Weighted cluster bounds for the Hubbard model of poly(2,5-pyrazinylene)

An infinite chain of C4H2N2 units is modelled by one π orbital on each of the sites A, C, D, F (carbon); B, E (imine nitrogen). Each cell's bonds, with the far end's cell offset in brackets, are of four types:
  α: A–B, D–E, with t = 2.4
  β: A–F, C–D, with t = 2.4
  γ: B–C, E–F, with t = 2.4
  δ: D–A(1), with t = 2.2
Coordination numbers are 3 for A and D, and 2 for B, C, E and F.

  H = −Σ_bonds t T_ij + Σ_sites [(U/2) q_i² + ε q_i],

with T_ij = Σ_σ (c†_iσ c_jσ + h.c.) and q_i = n_i − 1. Here U = 5; ε = 0 on A, C, D and F; ε = −1.2 on B and E. Energies are in eV. There is n = 1 electron per site, and e is the ground-state energy per site. How well do clusters of 2 to 8 sites, and stars, bound e from below?

Bounds are rounded outwards (lower ones down, upper ones up), and levels are rounded down unless marked “about”. Unless stated otherwise, gaps and percentages come from the printed numbers.

Single bonds. Sharing each site's terms equally among its bonds writes H − μ Σ q_i, with μ = −2, as a sum of two-site operators h.
  α, 2 per cell (1 = A, 2 = B): h = −2.4 T_12 + (5/6) q_1² + 1.25 q_2² + (2/3) q_1 + 0.4 q_2. With N = 0 to 4 electrons the lowest levels are 61/60, −1.9159, −3.8748, 1.575 − 0.375√41 ≥ −0.8262 and 3.15.
  β, 2 per cell (1 = A, 2 = F): h = −2.4 T_12 + (5/6) q_1² + 1.25 q_2² + (2/3) q_1 + q_2. The levels are 5/12, −2.1921, −3.8775, 1.875 − 0.075√1049 ≥ −0.5542 and 3.75.
  γ, 2 per cell (1 = B, 2 = C): h = −2.4 T_12 + 1.25(q_1² + q_2²) + 0.4 q_1 + q_2. The levels are 1.1, 0.55 − 0.3√65 ≥ −1.8687, −3.7318, 1.95 − 0.3√65 ≥ −0.4687 and 3.9.
  δ, 1 per cell (1 = D, 2 = A): h = −2.2 T_12 + (5/6)(q_1² + q_2²) + (2/3)(q_1 + q_2). The levels are 1/3, −61/30, −3.6449, −0.7 and 3.
A cell has ⟨Σ q_i⟩ = 0, so e ≥ [2 × (−3.8748) + 2 × (−3.8775) + 2 × (−3.7318) − 3.6449]/6 ≥ −4.4356.

Stars. Give each site its own terms, with μ = −0.5, and half of each of its bonds. Its neighbours then enter through a single orbital 2, with hopping ½√(Σt²).
  A and D: Σt² = 2 × 2.4² + 2.2², so h = −√4.09 T_12 + 2.5 q_1² + 0.5 q_1, with lowest levels 2, 1 − 0.1√509 ≥ −1.2562, −2.9996, 1.5 − 0.1√634 ≥ −1.0180 and 3 for N = 0 to 4.
  B and E: Σt² = 2 × 2.4², so h = −√2.88 T_12 + 2.5 q_1² − 0.7 q_1, with lowest levels 3.2, 1.6 − 0.4√34 ≥ −0.7324, −2.4, 0.9 − 0.3√41 ≥ −1.0210 and 1.8 for N = 0 to 4.
  C and F: Σt² = 2 × 2.4², so h = −√2.88 T_12 + 2.5 q_1² + 0.5 q_1, with lowest levels 2, 1 − 0.2√97 ≥ −0.9698, −2.3839, 1.5 − 0.3√57 ≥ −0.7650 and 3 for N = 0 to 4.
So e ≥ [2 × (−2.9996) + 2 × (−2.4000) + 2 × (−2.3839)]/6 = −2.5945.

Upper bounds come from trial states. Uncorrelated sites, filled at random so as to minimize just the on-site terms, have energy 0. A Hartree–Fock state with no appreciable local spins and about equal densities on equivalent sites gives e ≤ −2.1021. Matrix-product states of bond dimension 16, 40 and 100 give e ≤ −2.2131, −2.2630 and −2.2664. A gap is the distance from a lower bound to −2.2664, relative to the energy 2.2664 gained over the uncorrelated sites.

Anderson's clusters. Averaging a ground state over the lattice's symmetries keeps its energy and gives equivalent terms equal means. The equivalent sites are A ~ D, B ~ E and C ~ F. So if a cluster operator h has the same total coefficient, for each type of term, as one cell of H − μ Σ q_i, then 6e = ⟨h⟩, which is at least the lowest level λ of h over all sectors of particle number and Sᶻ. Each bound has its own best μ, and a cluster's means refer to a mixture of the lowest states of h with the right density. Several clusters (I, II, …) may share h, and then their λ add. In equal sharing, each of them counts once for every symmetric copy that it has per cell. The table gives the lower bound on e when each total is shared equally, and when the shares are optimized. Sites are named by position, so B1 is site B of cell 1.
row | sites | shape | bonds | largest sector | equal weights | optimized | gap | seconds
(a) | A0 B0 F0; A0 B0 C0; C0 D0 A1 | path; path; path | 1α 1β; 1α 1γ; 1β 1δ | 9 | −3.1081 | −2.9174 | 29% | 0.2
(b) | A0 B0 C0; C0 D0 A1; A0 E0 F0 | path; path; path | 1α 1γ; 1β 1δ; 1β 1γ | 9 | −3.1187 | −2.9192 | 29% | 0.2
(c) | C0 D0 E0 A1; A0 B0 C0 D0 | star; path | 1α 1β 1δ; 1α 1β 1γ | 36 | −2.7327 | −2.5468 | 12% | 0.2
(d) | B0 C0 D0 E0 A1; A0 B0 C0 E0 F0 | tree; path | 1α 1β 1γ 1δ; 1α 1β 2γ | 100 | −2.6260 | −2.5052 | 11% | 0.4
(e) | B0 C0 D0 E0 A1; C0 D0 E0 F0 A1 | tree; tree | 1α 1β 1γ 1δ; 1α 1β 1γ 1δ | 100 | −2.7917 | −2.5285 | 12% | 0.5
(f) | B0 C0 D0 E0 F0 A1 | tree | 1α 1β 2γ 1δ | 400 | −2.5678 | −2.4672 | 8.9% | 0.3
(g) | A0 B0 C0 D0 E0 F0 A1 | 6-ring, one dangling site | 2α 2β 2γ 1δ | 1225 | −2.4319 | −2.3431 | 3.4% | 1
(h) | D0 A1 B1 C1 D1 E1 F1 A2 | 6-ring, two dangling sites | 2α 2β 2γ 2δ | 4900 | −2.4106 | −2.3347 | 3.0% | 7
With equal weights (e) loses to some smaller cluster. Optimized, (g) with 7 sites beats every equal-weight row.

Number the sites as listed, from 1. Row (a) has bonds α 12, β 13 in I, α 12, γ 23 in II and β 12, δ 23 in III. Its optimized weights, at μ = −0.37, round to
  h on I = −1.33 T_12 − 1.81 T_13 + 2.21 q_1² − 0.21 q_2² + 0.94 q_3² − 0.1 q_2 + 0.35 q_1 + 0.29 q_3.
  h on II = −3.47 T_12 − 4.8 T_23 − 0.54 q_1² + 5.21 q_2² + 2.58 q_3² − 1.56 q_2 − 0.01 q_1 + 0.19 q_3.
  h on III = −2.99 T_12 − 2.2 T_23 + 3.67 q_2² − 0.34 q_3² + 1.48 q_1² + 0.49 q_2 − 0.09 q_3 + 0.26 q_1.
With 0, 1, 2, … electrons the lowest levels are about 2.40, −1.10, −3.262, −3.271, −3.271, −0.62, 3.48 on I; 8.63, −2.01, −8.824, −8.831, −8.833, −2.91, 5.87 on II; 4.15, −1.74, −5.404, −5.404, −5.404, −1.19, 5.47 on III. The proved minima give e ≥ [−3.2712 − 8.8330 − 5.4044]/6 = −2.9181. A separate certificate, not shown, has less rounded coefficients, and its own minima over all particle numbers give −2.9174.

Row (c) has bonds α 23, β 12, δ 24 in I and α 12, β 34, γ 23 in II. Its optimized weights, at μ = −0.87, round to
  h on I = −2.74 T_23 − 2.74 T_12 − 2.2 T_24 + 4.38 q_2² + 0.23 q_2.
  h on II = −2.06 T_12 − 2.06 T_34 − 4.8 T_23 + 0.31 q_1² + 0.31 q_4² + 5 q_2² + 5 q_3² − 0.66 q_2 + 0.67 q_1 + 0.84 q_4 + 1.74 q_3.
The levels are about 4.15, −2.84, −6.989, −6.989, −6.989, −6.989, −6.989, −2.71, 4.61 on I; 8.03, −1.79, −8.05, −8.291, −8.292, −6.82, −5.11, 2.29, 13.21 on II. The proved minima give e ≥ [−6.9888 − 8.2917]/6 ≥ −2.5468.

Row (f) has bonds α 34, β 23, γ 12 45, δ 36. Its optimized weights, at μ = 0, round to
  h = −4.8 T_34 − 4.8 T_23 − 2.39 T_12 − 2.41 T_45 − 2.2 T_36 + 4.77 q_3² + 0.23 q_6² + 0.77 q_1² + 4.23 q_4² + 4.2 q_2² + 0.8 q_5² − 0.61 q_1 − 1.79 q_4 + 0.32 q_3 − 0.32 q_6 + 0.42 q_2 − 0.42 q_5.
The levels are about 17.40, 5.35, −4.42, −9.00, −12.24, −13.67, −14.803, −14.44, −13.84, −11.67, −8.16, 0.93, 12.60. The proved minimum gives e ≥ −14.8030/6 ≥ −2.4672.

Row (g) has bonds α 12 45, β 16 34, γ 23 56, δ 47. In its certificate, at μ = −0.3, h is the sum over rows of the coefficient times the average of the operators.
operators | equal share | mean at equal shares (uncertified) | optimized coefficient, rounded
T_ij on α bonds, total −4.8:
  T_12 | 1/2 | 1.24 | −1.2
  T_45 | 1/2 | 1.08 | −3.6
T_ij on β bonds, total −4.8:
  T_16 | 1/2 | 1.24 | −1.1
  T_34 | 1/2 | 1.08 | −3.7
T_ij on γ bonds, total −4.8:
  T_23 | 1/2 | 1.30 | −2.51
  T_56 | 1/2 | 1.30 | −2.29
q_i² on A and D, total 5:
  q_1² | 1/3 | 0.38 | 0.56
  q_4² | 1/3 | 0.41 | 4.6
  q_7² | 1/3 | 0.21 | −0.16
q_i² on B and E, total 5:
  q_2² | 1/2 | 0.37 | 1.98
  q_5² | 1/2 | 0.36 | 3.02
q_i² on C and F, total 5:
  q_3² | 1/2 | 0.36 | 3.23
  q_6² | 1/2 | 0.37 | 1.77
q_i on B and E, total −1.8:
  q_2 | 1/2 | 0.07 | −0.73
  q_5 | 1/2 | 0.08 | −1.07
q_i on A and D, total 0.6:
  q_1 | 1/3 | −0.02 | 0.03
  q_4 | 1/3 | −0.01 | 0.53
  q_7 | 1/3 | −0.01 | 0.04
q_i on C and F, total 0.6:
  q_3 | 1/2 | −0.06 | 0.45
  q_6 | 1/2 | −0.06 | 0.15
The terms that leave no choice add −2.2 T_47.
The levels are about 15.60, 6.01, −1.79, −6.34, −9.85, −12.25, −14.061, −14.058, −14.056, −12.33, −10.07, −7.11, −3.17, 4.50, 14.40. The proved minimum gives e ≥ −14.0614/6 ≥ −2.3436. A separate certificate with less rounded coefficients gives −2.3431. Equal weights let ⟨q_4²⟩ exceed ⟨q_7²⟩ by 0.20, and the optimum brings both to about 0.38.

Reweighting (g) gains 0.0888, or 54% of its gap at equal weights. By the unrounded bounds of separate runs, reweighting only q_i² gives 48% of that gain, only T_ij gives 25% and only q_i gives under 1%. Reweighting all but q_i² gives 25%, all but T_ij gives 49% and all but q_i gives 98%.

The gap 0.0767 of (g) splits among the terms of H by the difference of their uncertified means:
term | coefficient per site | mean in the bound | in the best trial state | part of the gap
T_ij on α bonds | −0.8 | 1.0931 | 1.1758 | −0.066
T_ij on β bonds | −0.8 | 1.0947 | 1.1746 | −0.064
T_ij on γ bonds | −0.8 | 1.3702 | 1.2869 | 0.067
T_ij on δ bonds | −11/30 | 1.0297 | 0.6636 | 0.134
q_i² on A and D | 5/6 | 0.3769 | 0.3811 | 0.004
q_i² on B and E | 5/6 | 0.3654 | 0.3655 | 0.00008
q_i² on C and F | 5/6 | 0.36005 | 0.36008 | 0.00003
q_i on B and E | −0.4 | 0.0943 | 0.0887 | 0.002

Result: −2.3347 ≤ e ≤ −2.2664 eV, a gap of 3.0%. The lower bound comes from row (h), by a separate certificate that is not shown. The best mean-field energy found, −2.1021, is too high by 0.1643 to 0.2326.